Sum-rule bounds on the polarizability of H₃Se⁺

H₃Se⁺ has three equal bonds from Se, spaced evenly about the z axis at the polar angle ∠HSez, one of them in the yz plane. It has Se–H = 1.49 Å and ∠HSez = 57°. Ĥ is the Coulomb Hamiltonian of 8 electrons (28 more are frozen) in 8 orbitals: 7a₁² 5e⁴ 8a₁² of Hartree–Fock (RHF) in aug-cc-pVDZ, and the 4 virtual combinations spanning their coupled response to an electric field along x. Its rounded integrals define a finite-basis problem, not the continuum one. Energies are in Eh, with totals counted from E(RHF) = −2401.253 Eh. The Fock levels are 7a₁ −1.259 (76% on Se), 5e −0.839 (53% on Se), 8a₁ −0.742 (85% on Se), v₁ −0.117, v₂ −0.078, v₃ 0.040 and v₄ 0.227. Percentages are uncertified weights of orbitals on sets of like atoms and, below, of vectors in excitations i → a of the RHF determinant (only the largest are listed).

ψ is the lowest of 900 ¹A′ states (in Cs). An excited state n, at ω above it, has strength s = |⟨n|X|ψ⟩|², where X sums the electrons' coordinates. Bound α_xx = 2Σs/ω in atomic units, from the sums m_k = Σsωᵏ, which are expectation values in ψ, and a sharp floor under ω. Bounds are rounded outwards. Widths are taken from the printed bounds; other table entries, intermediate steps and diagnostics use unrounded values.

X takes ψ into 864 excited ¹A″ states, as 44% 5e → v₂, 20% 8a₁ → v₁ and 11% 5e → v₁. The lowest (90% 8a₁ → v₁) has ω ≥ Δ = 0.361. Both ψ and Δ come from an untimed diagonalization, and are then verified. The sums are m₀ = 6.34723, m₁ = 3.53591, m₂ = 2.01998 and m₃ = 1.19557. Putting every ω at Δ gives Unsöld's α_xx ≤ 2m₀/Δ = 12.694/0.361 ≈ 35.2. The mean is a₁ = m₁/m₀ = 0.55708, so by convexity α_xx ≥ 12.694/0.55708 ≈ 22.78. With the variance b₁² = m₂/m₀ − a₁² ≈ 0.00791, the worst case is a 2×2 matrix with elements a₁, b₁ and a* that has one level at Δ. That needs a* = 0.361 + 0.00791/(0.55708 − 0.361) ≈ 0.4013, so α_xx ≤ 12.694/(0.55708 − 0.00791/0.4013) ≈ 23.63. From m₃ the true element is a₂ ≈ 0.8430, and 12.694/(0.55708 − 0.00791/0.8430) ≈ 23.17 is a lower bound again. In general the sums through m_2k fix k Lanczos steps, and α_xx = 2m₀/(a₁ − b₁²/(a₂ − b₂²/…)). As the derivatives of 1/ω alternate in sign, this is too low when cut off after a_k (Gauss), and too high when closed by the a* that puts a pole at Δ (Radau):
k | a_k | b_k | a* | α_xx ≥ | ≤ | width/middle
1 | 0.5571 | 0.08893 | 0.4013 | 22.78 | 23.63 | 3.7%
2 | 0.8430 | 0.5280 | 0.9920 | 23.17 | 23.38 | 0.90%
3 | 1.760 | 0.7373 | 1.069 | 23.270 | 23.322 | 0.22%
4 | 1.836 | 0.8715 | 1.351 | 23.294 | 23.310 | 0.069%
5 | 2.245 | 0.9534 | 1.378 | 23.3016 | 23.3063 | 0.020%

The 5 steps take 6 ms. At k = 2, Gauss puts the rounded strengths 5.868 at 0.532 and 0.479 at 0.868, and Radau 0.685 at 0.361, 5.635 at 0.577 and 0.027 at 1.455. The uncertified spectrum's main lines are 1.47 at 0.495 (54% 5e → v₂), 2.18 at 0.538 (66% 8a₁ → v₃) and 1.93 at 0.616 (82% 5e → v₃). Radau's pole at Δ gives 16% of its bound, and the real level 7.2% of α_xx. The upper side has 36% of the unrounded slack. The oscillator strengths sum to 2m₁ = 7.07, against 8 active electrons.

For comparison, coupled Hartree–Fock with all electrons and all of aug-cc-pVDZ gives α_xx = 23.4 (uncertified). At a frequency ν < 0.361, 2/ω becomes 1/(ω − ν) + 1/(ω + ν). At k = 5, the ν² coefficient of α_xx lies in [84.03, 84.51], and α_xx(ν) in:
ν | k = 1 | k = 2 | k = 5
0.11 | [23.7, 24.9] | [24.18, 24.51] | [24.370, 24.383]
0.22 | [26.9, 30.0] | [27.8, 29.0] | [28.36, 28.48]
0.32 | [34.0, 52.8] | [35.8, 46.0] | [38.5, 41.3]